Bottom of the lowest band, from local energies, in an orthorhombic lattice with space group Pban

A particle in the infinite continuum has H = −∇² + V, where

V = −0.8 C₁ − 0.8 C₂ + 0.6 C₃
C₁ = cos z
C₂ = sin x sin y
C₃ = sin 2x cos y sin z

The coordinates are the phases bᵢ·r of the cell's reciprocal basis, so ∇² = ∂x² + 1.5∂y² + 2∂z², with energies in units of ħ²b₁²/2m. Reciprocal vectors G = (h, j, l) have integer entries, and |G|² = h² + 1.5j² + 2l². Bound the least energy E₀, which is measured from V's mean.

Bounds are rounded outwards (lower ones down, upper ones up). Percentages come from the printed numbers.

Term by term V ≥ −(0.8×1 + 0.8×1 + 0.6×1) = −2.2, and subdividing the cell proves V ≥ v = −1.61. To improve on E₀ ≥ −1.61, write H = (∇ + ∇S)†·(∇ + ∇S) + ε, with S real and periodic. Here ε = V + ∇²S − |∇S|² is the local energy of exp(−S). The first term is nonnegative and annihilates exp(−S), so min ε ≤ E₀ ≤ max ε (Barta).

Build S from C₁, C₂ and C₃. Each symmetrized wave C below has −∇²C = tC, so its coefficient in ∇Cᵢ·∇Cⱼ is that in CᵢCⱼ times (tᵢ + tⱼ − t)/2.

wave | t | size at most
C₁ | 2 | 1
C₂ | 2.5 | 1
C₃ | 7.5 | 1
C₄ = cos 2x | 4 | 1
C₅ = sin x sin y cos z | 4.5 | 1
C₆ = cos 2y | 6 | 1
C₇ = cos 2z | 8 | 1
C₈ = cos x sin 2y sin z | 9 | 1
C₉ = cos 2x cos 2y | 10 | 1
C₁₀ = sin 2x cos y sin 2z | 13.5 | 1
C₁₁ = cos 2y cos 2z | 14 | 1
C₁₂ = cos 4x | 16 | 1
C₁₃ = cos 3x sin 2y sin z | 17 | 1
C₁₄ = cos 4x cos 2y | 22 | 1
C₁₅ = cos 4x cos 2z | 24 | 1
C₁₆ = cos 4x cos 2y cos 2z | 30 | 1

C₁² = 1/2 + (1/2) C₇, so |∇C₁|² = 1 − C₇
C₁C₂ = C₅, so ∇C₁·∇C₂ = 0
C₁C₃ = (1/2) C₁₀, so ∇C₁·∇C₃ = −C₁₀
C₂² = 1/4 − (1/4) C₄ − (1/4) C₆ + (1/4) C₉, so |∇C₂|² = 5/8 − (1/8) C₄ + (1/8) C₆ − (5/8) C₉
C₂C₃ = (1/4) C₈ − (1/4) C₁₃, so ∇C₂·∇C₃ = (1/8) C₈ + (7/8) C₁₃
C₃² = 1/8 + (1/8) C₆ − (1/8) C₇ − (1/8) C₁₁ − (1/8) C₁₂ − (1/8) C₁₄ + (1/8) C₁₅ + (1/8) C₁₆, so |∇C₃|² = 15/16 + (9/16) C₆ − (7/16) C₇ − (1/16) C₁₁ + (1/16) C₁₂ + (7/16) C₁₄ − (9/16) C₁₅ − (15/16) C₁₆

For S = s₁C₁ + s₂C₂ + s₃C₃, ε has mean −s₁² − 0.625 s₂² − 0.9375 s₃², and its terms include C₁ times −0.8 − 2 s₁, C₂ times −0.8 − 2.5 s₂ and C₃ times 0.6 − 7.5 s₃.

The coefficients −0.4, −0.32 and 0.08 would make ∇²S cancel V. Taking just that, S = −0.4 C₁ − 0.32 C₂ + 0.08 C₃ gives
ε = −0.23 + 0.0128 C₄ − 0.0164 C₆ + 0.1628 C₇ + 0.0064 C₈ + 0.064 C₉ − 0.064 C₁₀ + 0.0004 C₁₁ − 0.0004 C₁₂ + 0.0448 C₁₃ − 0.0028 C₁₄ + 0.0036 C₁₅ + 0.006 C₁₆.
The waves add up to at most 0.3844 in size, so E₀ ≥ −0.615.

Tuned for the true minimum, S = −0.3 C₁ − 0.28 C₂ + 0.069 C₃ gives
ε = −0.1434634375 − 0.2 C₁ − 0.1 C₂ + 0.0825 C₃ + 0.0098 C₄ − 0.0124780625 C₆ + 0.0920829375 C₇ + 0.00483 C₈ + 0.049 C₉ − 0.0414 C₁₀ + 0.0002975625 C₁₁ − 0.0002975625 C₁₂ + 0.03381 C₁₃ − 0.0020829375 C₁₄ + 0.0026780625 C₁₅ + 0.0044634375 C₁₆.
Subdivision proves −0.386 ≤ ε ≤ 0.31 everywhere.

Since min ε is concave in S, it can be maximized numerically, and then proved by subdivision. The listed waves join S in order of their terms' sizes in the last ε above. The shortfall is measured from the upper end of −0.21894 ≤ E₀ ≤ −0.21893, which Ritz's method and a Schur complement give in 486 fully symmetric functions (the ground state is positive, so it has that symmetry).

waves in S | rounded coefficients of C₁, C₂, C₃ | E₀ ≥ | relative shortfall | time
C₁, C₂ and C₃ | −0.30, −0.28, 0.070 | −0.386 | 76% | 83 ms
+ C₇, C₉ | −0.36, −0.31, 0.075 | −0.291 | 33% | 0.2 s
+ C₆, C₁₀, C₁₃ | −0.37, −0.32, 0.076 | −0.263 | 20% | 0.4 s
+ C₄, C₅, C₈, C₁₁, C₁₂, C₁₄, C₁₅, C₁₆ | −0.37, −0.32, 0.079 | −0.244 | 11% | 0.8 s
+ 16 more from the previous row's ε | −0.38, −0.32, 0.080 | −0.2207 | 0.81% | 0.9 s

Add one wave to C₁, C₂ and C₃ and optimize again, for six of the 13 others. C₄ with a rounded coefficient of 0.0048 gives E₀ ≥ −0.368 (removing 11% of the shortfall), C₆ with −0.0037 gives −0.365 (13%), C₇ with 0.013 gives −0.322 (38%) and C₉ with 0.0066 gives −0.346 (24%). C₁₀ and C₁₃ each remove little or nothing.

Second-order perturbation theory gives −0.8²×(1/2)/2 − 0.8²×(1/4)/2.5 − 0.6²×(1/8)/7.5 ≈ −0.2300, which is provably too low, by about 5.1% of |E₀|.